A strict-correlation bound on the ground state of three electrons hopping on 8 sites of a triangular lattice

A finite lattice model has three spin-polarized electrons, at most one per site. Along two unit vectors at 60°, the sites are A (3,0), B (2,1), C (1,2), D (2,2), E (3,2), F (0,3), G (2,3), H (0,4):

     A
    B
   C D E
  F   G
   H

The gate-screened pair energy 200(1/r − 1/√(r² + 36)) is rounded to w = 167, 83, 68, 45, 37, 27 at squared distances r² = 1, 3, 4, 7, 9, 13. A neutralizing background, −(3/8)Σ_j w_ij, gives the rounded site energies v = A −186, B −287, C −301, D −338, E −241, F −238, G −255, H −194. With n_i counting the particles on site i, the Hamiltonian is Ĥ = T + Σ v_i n_i + W, where W is the total repulsion and T hops with amplitude −t = −15 along the bonds AB, BC, BD, CD, CF, DE, DG, EG, FH. E₀ is its lowest eigenvalue.

Bounds are rounded outwards (lower ones down, upper ones up). Gaps come from the printed numbers.

The pair energies are
    B   C   D   E   F   G   H
A 167  68  83  68  37  45  27
B     167 167  83  68  68  45
C         167  68 167  83  83
D             167  83 167  68
E                  45 167  45
F                      68 167
G                          83

Upper bounds. Without hopping, the best configuration (list of occupied sites) is BFG, with repulsion 68 + 68 + 68 = 204 and site energy −780, so E₀ ≤ −576. A trial vector from diagonalizing 56 states gives E₀ ≤ −618.61, with ⟨n⟩ = A 0.13, B 0.79, C 0.09, D 0.23, E 0.37, F 0.77, G 0.43, H 0.18 (rounding makes them total 2.99). Gaps are relative to the 42.61 that hopping gains.

Lower bounds. For any potential u, Ĥ = (T + Σ (v_i + u_i) n_i) + (W − Σ u_i n_i). The first part describes free fermions, and is at least the sum of its lowest filled levels, which are rounded down here. The second is classical, and is at least its minimum over the 56 configurations.
1. Take u = 0. The filled levels sum to −353.64 − 304.34 − 280.31 = −938.29. The classical minimum is 140, at AEH. So E₀ ≥ −798.29 (gap 422%).
2. Take u = −v, which leaves bare hopping. The filled levels sum to −40.58 − 21.62 − 15.00 = −77.20. The classical minimum is 204 − 780 = −576, at BFG. So E₀ ≥ −653.20 (gap 81%).
3. Take the mean field of the trial occupations, Σ_{j≠i} w_ij ⟨n_j⟩, rounded and shifted: u = (66, 27, 215, 199, 65, 0, 66, 74). The filled levels sum to −265.13 − 241.22 − 205.14 = −711.49. The classical minimum is 178 − 355 = −177, at ACH. So E₀ ≥ −888.49 (gap 633%).
4. Maximize over u, which is Kohn–Sham theory with the strictly correlated functional, and round: u = (0, 100, 125, 175, 68, 33, 76, 8). The filled levels sum to −221.40 − 210.90 − 198.36 = −630.66. The classical minimum is 196 − 201 = −5, at ACG (tied with ADF, ADH, BEF, BFG and CEH). So E₀ ≥ −635.66 (gap 40%).

Before u is rounded, mixtures of the free ground states and of the classical minima share one density, A 0.33, B 0.52, C 0.21, D 0.27, E 0.31, F 0.74, G 0.42, H 0.19 (uncertified; rounding makes them total 2.99). The determinant of the filled levels is itself a trial state, with energy at most −604.8. The gap of 17.05 has two sources: the trial vector lies 6.92 above step 4's sum of levels and 10.13 above its classical minimum. Eight of the vector's likeliest configurations are
configuration | repulsion W | Σu | W − Σu above its minimum | probability
BFG | 68 + 68 + 68 = 204 | 209 | 0 | 0.291
BEF | 83 + 68 + 45 = 196 | 201 | 0 | 0.235
BDF | 167 + 68 + 83 = 318 | 308 | 15 | 0.098
BEH | 83 + 45 + 45 = 173 | 176 | 2 | 0.056
BGH | 68 + 45 + 83 = 196 | 184 | 17 | 0.046
ADF | 83 + 37 + 83 = 203 | 208 | 0 | 0.045
BDH | 167 + 45 + 68 = 280 | 283 | 2 | 0.032
AFG | 37 + 45 + 68 = 150 | 109 | 46 | 0.031

Changing the hopping, with u optimized anew and each gap relative to that hopping's gain:
t | E₀ ≥, with u = 0 | E₀ ≥, best u | E₀ ≤ | gap
3 | −786.5 | −581.59 | −578.61 | 114%
10 | −791.3 | −611.60 | −598.47 | 58%
15 | −798.3 | −635.66 | −618.61 | 40%
30 | −838.9 | −710.42 | −688.37 | 20%
100 | −1162.8 | −1067.70 | −1041.65 | 5.6%
300 | −2181.4 | −2096.00 | −2068.42 | 1.8%